²⁰Ne in Elliott's model with spin–orbit coupling: Casimir bounds

²⁰Ne is modelled as two protons and two neutrons in the sd shell, a finite basis of six oscillator orbitals, outside ¹⁶O. In MeV,
H = −0.05 Q·Q − Σl·s,
where Q = Σ √(16π/5) r²Y₂ is Elliott's quadrupole operator within the shell (oscillator length 1), and Σl·s is the spin–orbit coupling. Bound the ground-state energy E.

Bounds are rounded outwards (lower ones down, upper ones up). Gaps come from the printed numbers.

E is at least the sum of the terms' separate minima, which group theory bounds. Q·Q = 4C − 3L(L + 1) ≤ 4C, with the SU(3) Casimir C = λ² + μ² + λμ + 3λ + 3μ. The orbital symmetry is a Young diagram of 4 boxes, with at most four columns (for the four spin–isospin states). Its greatest C comes from giving its rows to orbitals (n_z, n_x, n_y) in an extreme order, with λ = Σ(n_z − n_x) and μ = Σ(n_x − n_y). For [4],
4·(2,0,0) = (8, 0, 0), so (λ, μ) = (8, 0) and C = 88.
The five diagrams are:
diagram | quanta | (λ, μ) | C | −0.2 C
[4] | (8, 0, 0) | (8, 0) | 88 | −17.6
[3 1] | 3·(2,0,0) + (1,1,0) = (7, 1, 0) | (6, 1) | 64 | −12.8
[2 2] | 2·(2,0,0) + 2·(1,1,0) = (6, 2, 0) | (4, 2) | 46 | −9.2
[2 1 1] | 2·(2,0,0) + (1,1,0) + (1,0,1) = (6, 1, 1) | (5, 0) | 40 | −8
[1 1 1 1] | (2,0,0) + (1,1,0) + (1,0,1) + (0,2,0) = (4, 3, 1) | (1, 2) | 16 | −3.2

Next, l·s is 1 in d5/2, 0 in s1/2 and −3/2 in d3/2. Filling in that order with protons and with neutrons, Σl·s ≤ 2·[2·1] = 4. Together, E ≥ −17.6 − 1·4 = −21.6 MeV.

The density-matrix conditions DQG (⟨O†O⟩ ≥ 0 for O quadratic in the nucleon operators) and T1, T2 (⟨O†O + OO†⟩ ≥ 0 for cubic O) treat the terms together. The caps Q·Q ≤ 352 and Σl·s ≤ 4 can be added to them. Gaps to the best upper bound are shares of the quadrupole energy's cap, 17.6 MeV, and the relaxations' means are uncertified.
method | bound | gap | ⟨Q·Q⟩ | ⟨Σl·s⟩ | time
separate minima | ≥ −21.60 | 18% | – | – | –
DQG | ≥ −18.40 | 0.17% | 337.63 | 1.52 | 70 ms
DQG, caps | ≥ −18.40 | 0.17% | 337.63 | 1.52 | 70 ms
DQG, T1, T2 | ≥ −18.38 | 0.057% | 338.66 | 1.44 | 0.8 s
DQG, T1, T2, caps | ≥ −18.38 | 0.057% | 338.66 | 1.44 | 0.8 s
Hartree–Fock | ≤ −16.11 | – | 292.12 | 1.51 | 70 ms
diagonalization | ≤ −18.37 | – | 338.87 | 1.43 | 20 ms

With T1 and T2, the caps add nothing to these digits. In the best trial state, the terms fall short of their caps by 0.05·(352 − 338.87) ≈ 0.66 MeV (Q·Q) and 1·(4 − 1.43) ≈ 2.57 MeV (Σl·s). In all, −18.38 ≤ E ≤ −18.37 MeV, with the lower bound from the row for DQG, T1 and T2, whose own certificate isn't printed. Any other diagram raises the separate minima by at least 4.8, and E is at most 3.23 above them, so the ground state has weight at least 1 − 3.23/4.8 ≥ 0.32 in [4].